Temple and Schur bounds for Mn₂Fe₂ as a cubane

Sites 1, 2 are Mn²⁺ (s = 5/2); sites 3, 4 are Fe³⁺ (s = 5/2). H = Σ J Sᵢ·Sⱼ over 6 bonds (model values, cm⁻¹):
J = 20 on 1–3, 1–4, 2–4, 3–4
J = 18 on 2–3
J = 2 on 1–2
Bound E(S), the lowest energy of total spin S, and find the ground state's spin.

Bounds are rounded outwards (lower ones down, upper ones up), and the squared elements w and the terms of Schur's sum are rounded up. Errors and differences come from the printed numbers.

With S(…) summing spins, H is H₀ = 2 S₁·S₂ + 20 S(1,2)·S₄ + 20 S(1,2,4)·S₃ plus V = −2 S₂·S₃. If S(1,2) and S(1,2,4) have spins a and b, H₀ has Kambe's levels ε = −9 a(a+1) + 10 S(S+1) − 192.5. Also −2 S₂·S₃ ≥ −2×(5/2)×(5/2) = −12.5.

By Weyl, a sector's nth level is at least its nth ε − 12.5; ρ is this bound for n = 2. Its first Kambe state has ⟨H⟩ = η ≥ E, where each bond of V adds J × projection factors × the dot product of the groups it joins. V's squared elements w to other states follow from 6j symbols, and only nonzero ones are listed. Temple gives E ≥ η − Σw/(ρ − η) if η < ρ. The Schur complement gives E ≥ L if L < ρ and Σ w/(ε − 12.5 − L) ≤ η − L.

S = 0, 6 multiplets: (a, b) = (5, 5/2) at ε = −462.5, (4, 5/2) at −372.5, (3, 5/2) at −300.5, (2, 5/2) at −246.5, …
  η = −462.5 − 2×(6/7)×(−35/4) = −447.5, and ρ = −385.
  To (4, 5/2) at −372.5: w = 2²×275/144 < 7.639
  Temple: E ≥ −447.5 − 7.639/62.5 ≥ −447.6223.
  Schur: L = −447.622 works, as 7.639/62.622 ≤ 0.12199 ≤ 0.122.

S = 1, 15 multiplets: (a, b) = (5, 5/2) at ε = −442.5, (5, 7/2) at −442.5, (4, 3/2) at −352.5, (4, 5/2) at −352.5, …
  η = −442.5 − 2×(6/7)×(−31/4) = −6009/14, between −429.21429 and −429.21428. The lowest ε is degenerate, so Weyl's E ≥ −455 stands.

Diagonalization certifies −447.589950 ≤ E(0) ≤ −447.589949. Errors from that upper end, relative to η − E ≈ −447.5 + 447.589949 = 0.089949, with Schur and Ritz keeping the lowest Kambe states exactly:
  Weyl: ≥ −475 (30473%)
  Temple: ≥ −447.6223 (36%)
  1 state: ≥ −447.622 (36%), ≤ −447.5 (100%)
  2 states: ≥ −447.589974 (0.028%), ≤ −447.58977 (0.20%)
  3 states: ≥ −447.589950 (<0.01%), ≤ −447.589949 (<0.01%)

For other spins Weyl gives E(2) ≥ −415 from (5, 5/2), E(3) ≥ −355 from (5, 5/2), E(4) ≥ −275 from (5, 5/2), and no less for the rest. That leaves S = 0 and 1 open. With every sector diagonalized, E(0) ≤ −447.589949 and any other spin has E ≥ −431.18839, so 0 is lowest, by at least 16.401559 cm⁻¹.